Beyond T2 with three-electron density matrices: CNS⁻ with C–N at 2 Å, (8e, 8o)

The model geometry is linear, with these bond lengths in Å: C–N 1.18; N–S 1.66. From there C–N is set to 2 Å, the pieces moving rigidly. H is the Coulomb Hamiltonian of 8 electrons in the 8 natural orbitals of a ¹A₁ CASSCF/cc-pVDZ solution, with 11 inner orbitals (7 a₁, 2 b₁, 2 b₂) kept full. This finite model is defined by its integrals in double precision, and its lower bounds say nothing about the continuum.

Orbitals (C2v labels; main atomic weights):
1 (a₁): σ(N–S); N 2s 52%, S 3p 32%
2 (a₁): σ(C–N); N 2p 45%, N 2s 23%, C 2p 20%
3 (b₁), 4 (b₂): π(C–N); N 2p 48%, C 2p 47%
5 (b₁), 6 (b₂): π*(C–N); C 2p 52%, N 2p 40%
7 (a₁): σ*(C–N); C 2p 72%, N 2p 9%
8 (a₁): σ*(N–S); S 3p 52%, N 2p 27%

The determinant Φ with occupations |22220000⟩ lies at −489.4261 hartree. E is H's lowest singlet eigenvalue, in millihartree (mEh) from there, and −E will be called the correlation energy. How much of the gap that the two-electron conditions leave do the four three-electron conditions close, and which of them matter?

Energy bounds are rounded outwards (lower ones down, upper ones up). The gaps and percentages that follow come from the printed numbers, except the last sentence's shares, which are rounded to add up to 100%.

⟨H⟩ is linear in the one- and two-electron density matrices (the moments), so its minimum under conditions that every state obeys is a lower bound, here certified in interval arithmetic. The minimizing moments are called the optimum. With annihilators a, occupations n = a†a and their total N, ⟨B†B⟩ ≥ 0 for any linear combination B of monomials aa (D), a†a† (Q) or a†a (G). For aaa (T1) or a†aa (T2), the three-electron terms cancel in ⟨B†B + BB†⟩ ≥ 0. The moments are spin-invariant, and obey the sum rules ⟨X(N − 8)⟩ = ⟨XS_z⟩ = 0 for X = 1 or a†a.

Full CI (492 ¹A₁ functions) gives a state Ψ with the leading weights |22220000⟩ 0.578, |22022000⟩ 0.109, |22200200⟩ 0.109, |22111100⟩ 0.101, |22002200⟩ 0.040, |21121010⟩ 0.011. With such a weight, Φ may lie well above the Hartree–Fock determinant, which would make relative gaps look smaller. Ψ proves E ≤ −293.480 and is numerically exact, so a lower bound's gap to that is its own slack. With two-electron moments alone:
conditions | E ≥ | gap | gap over −E | seconds
DQG | −320.3 | 26.82 | 9.1% | 0.3
DQG+T1 | −306.69 | 13.21 | 4.5% | 0.6
DQG+T1+T2 | −297.90 | 4.42 | 1.5% | 3.5

T1 and T2 each ask only that a sum of two squares be positive. With three-electron moments as further unknowns, each square can be held positive alone: ⟨B†B⟩ ≥ 0 for B of type aaa (D3) and a†a†a† (Q3), which add up to T1, and a†aa (E3) and a†a†a (F3), which add up to T2. The sum rules, now also with X = a†a†aa, tie the 56 electron triples to the 28 pairs. The unknowns grow from 352 to 4,488, and the new conditions are matrices of these sizes, by spatial symmetry.
operators | a₁ | a₂ | b₁ | b₂
D3, Q3, spin 1/2 | 52 | 32 | 42 | 42
D3, Q3, spin 3/2 | 12 | 16 | 14 | 14
E3, F3, spin 1/2 | 160 | 96 | 128 | 128
E3, F3, spin 3/2 | 64 | 48 | 56 | 56

Each line below adds some of them to DQG+T1+T2. An eigenvalue is the least value of a condition's mean square over B with coefficients of norm 1, and the last column has those below −10⁻⁵ of the conditions left out, at the optimum found. That optimum is uncertified. Its three-electron moments do not enter ⟨H⟩ and need not be unique, so one violated inequality can sometimes be mended at no cost, even where the whole condition cannot.
added | E ≥ | gap over −E | share of the DQG+T1+T2 gap closed | seconds | eigenvalues
D3 and Q3 | −297.86 | 1.5% | 0.9% | 69 | E3 −0.027, F3 −0.027
E3 | −295.142 | 0.57% | 62% | 73 | D3 −0.00021, Q3 −0.0015, F3 −0.0031
F3 | −295.088 | 0.55% | 64% | 60 | D3 −0.0020, Q3 −0.00015, E3 −0.0026
E3 and F3 | −294.478 | 0.34% | 77% | 78 | D3 −0.00011, Q3 −0.00009
all four | −294.469 | 0.34% | 78% | 89 | –

With D3 and Q3, the optimum violates E3, for example on orbitals 2 [σ(C–N)], 3, 4 [π(C–N)], 7 [σ*(C–N)] and 8 [σ*(N–S)]. Take B₁ = a†₄↓a₄↑a₂↑, B₂ = a†₃↓a₃↑a₂↑ and B₃ = a†₂↓a₈↑a₇↑.
rounded mean of | Ψ | optimum
B₁†B₁ = n₂↑n₄↑(1−n₄↓) = n₂↑n₄↑ − n₂↑n₄↑n₄↓ | 0.0529 | 0.0563
B₂†B₂ = n₂↑n₃↑(1−n₃↓) | 0.0529 | 0.0563
B₃†B₃ = (1−n₂↓)n₇↑n₈↑ | 0.0003 | 0.0003
B₁†B₂ = n₂↑a†₃↓a†₄↑a₄↓a₃↑ | −0.0476 | −0.0505
B₁†B₃ = a†₂↑a†₄↑a₄↓a†₂↓a₈↑a₇↑ = a†₂↑a†₂↓a†₄↑a₈↑a₇↑a₄↓ | 0.0000 | −0.0026
B₂†B₃ = a†₂↑a†₃↑a₃↓a†₂↓a₈↑a₇↑ = a†₂↑a†₂↓a†₃↑a₈↑a₇↑a₃↓ | 0.0000 | −0.0026
For B = B₁ + B₂ + 2B₃, the last column gives ⟨B†B⟩ = 0.0563 + 0.0563 + 4×0.0003 − 2×0.0505 − 4×0.0026 − 4×0.0026 = −0.0080, against 0.0118 in Ψ. T2 lets this pass, because the optimum's ⟨BB†⟩ is about 3.8, which makes up for it. Imposing this 3×3 block alone gains next to nothing.

With E3, the optimum violates F3, for example on orbitals 1 [σ(N–S)], 3, 4 [π(C–N)] and 5, 6 [π*(C–N)]. Take B₁ = a†₁↑a†₆↑a₃↑, B₂ = a†₁↑a†₆↓a₃↓, B₃ = a†₁↑a†₄↓a₅↓ and B₄ = a†₁↑a†₄↑a₅↑.
rounded mean of | Ψ | optimum
B₁†B₁ = (1−n₁↑)n₃↑(1−n₆↑) = n₃↑ − n₁↑n₃↑ − n₃↑n₆↑ + n₁↑n₃↑n₆↑ | 0.00636 | 0.00649
B₂†B₂ = (1−n₁↑)n₃↓(1−n₆↓) | 0.00546 | 0.00536
B₃†B₃ = (1−n₁↑)(1−n₄↓)n₅↓ | 0.00138 | 0.00128
B₄†B₄ = (1−n₁↑)(1−n₄↑)n₅↑ | 0.00104 | 0.00117
B₁†B₂ = −(1−n₁↑)a†₃↑a†₆↓a₆↑a₃↓ | 0.00011 | −0.00005
B₁†B₃ = −(1−n₁↑)a†₃↑a†₄↓a₆↑a₅↓ | 0.00174 | 0.00216
B₁†B₄ = −(1−n₁↑)a†₃↑a†₄↑a₆↑a₅↑ | 0.00035 | 0.00064
B₂†B₃ = −(1−n₁↑)a†₃↓a†₄↓a₆↓a₅↓ | 0.00036 | 0.00109
B₂†B₄ = −(1−n₁↑)a†₃↓a†₄↑a₆↓a₅↑ | 0.00174 | 0.00216
B₃†B₄ = −(1−n₁↑)a†₄↑a†₅↓a₅↑a₄↓ | 0.00011 | −0.00005
For B = B₁ + B₂ − 2B₃ − 2B₄, the last column gives ⟨B†B⟩ = 0.00649 + 0.00536 + 4×0.00128 + 4×0.00117 − 2×0.00005 − 4×0.00216 − 4×0.00064 − 4×0.00109 − 4×0.00216 − 8×0.00005 = −0.00305, against 0.00584 in Ψ. T2 lets this pass, because the optimum's ⟨BB†⟩ is about 3.8, which makes up for it. Imposing this 4×4 block alone gains next to nothing.

With F3, the optimum violates E3, for example on orbitals 3, 4 [π(C–N)], 5, 6 [π*(C–N)] and 8 [σ*(N–S)]. Take B₁ = a†₅↑a₈↑a₄↑, B₂ = a†₅↓a₈↑a₄↓, B₃ = a†₃↑a₈↑a₆↑ and B₄ = a†₃↓a₈↑a₆↓.
rounded mean of | Ψ | optimum
B₁†B₁ = n₄↑(1−n₅↑)n₈↑ = n₄↑n₈↑ − n₄↑n₅↑n₈↑ | 0.00765 | 0.00786
B₂†B₂ = n₄↓(1−n₅↓)n₈↑ | 0.00679 | 0.00635
B₃†B₃ = (1−n₃↑)n₆↑n₈↑ | 0.00118 | 0.00124
B₄†B₄ = (1−n₃↓)n₆↓n₈↑ | 0.00151 | 0.00102
B₁†B₂ = −n₈↑a†₄↑a†₅↓a₅↑a₄↓ | 0.00014 | −0.00014
B₁†B₃ = −n₈↑a†₃↑a†₄↑a₆↑a₅↑ | 0.00040 | 0.00066
B₁†B₄ = −n₈↑a†₃↓a†₄↑a₆↓a₅↑ | 0.00214 | 0.00255
B₂†B₃ = −n₈↑a†₃↑a†₄↓a₆↑a₅↓ | 0.00214 | 0.00255
B₂†B₄ = −n₈↑a†₃↓a†₄↓a₆↓a₅↓ | 0.00041 | 0.00100
B₃†B₄ = −n₈↑a†₃↓a†₆↑a₆↓a₃↑ | 0.00014 | −0.00014
For B = B₁ + B₂ − 2B₃ − 2B₄, the last column gives ⟨B†B⟩ = 0.00786 + 0.00635 + 4×0.00124 + 4×0.00102 − 2×0.00014 − 4×0.00066 − 4×0.00255 − 4×0.00255 − 4×0.00100 − 8×0.00014 = −0.00519, against 0.00624 in Ψ. T2 lets this pass, because the optimum's ⟨BB†⟩ is about 3.7, which makes up for it. Imposing this 4×4 block alone gives E ≥ −295.086, closing 0.1% of the gap of that rung.

The optima can be compared with Ψ. In this selection, n with no arrow counts both spins, and S is an orbital's spin.
rounded mean of | Ψ | all four | DQG+T1+T2 | DQG
n₁ | 1.977 | 1.977 | 1.976 | 1.966
n₂ | 1.937 | 1.935 | 1.931 | 1.920
n₃, n₄ | 1.557 | 1.560 | 1.567 | 1.563
n₅, n₆ | 0.443 | 0.440 | 0.433 | 0.435
n₇ | 0.059 | 0.062 | 0.065 | 0.081
n₈ | 0.026 | 0.027 | 0.027 | 0.035
a†₅↑a†₅↓a₃↓a₃↑ | −0.334 | −0.332 | −0.327 | −0.318
a†₇↑a†₇↓a₂↓a₂↑ | −0.095 | −0.095 | −0.099 | −0.118
a†₈↑a†₈↓a₁↓a₁↑ | −0.066 | −0.066 | −0.067 | −0.092
S₃·S₄ | −0.073 | −0.072 | −0.077 | −0.092
S₃·S₆ | −0.021 | −0.020 | −0.023 | −0.032

So −294.469 ≤ E ≤ −293.480. The three-electron conditions divide the gap by about 4.42/0.989 = 4.5, for 25 times the run time. What is left is the sum of the certificate's squares in Ψ. In the one found, before rounding, E3 holds 50%, F3 holds 47% and the others 3%.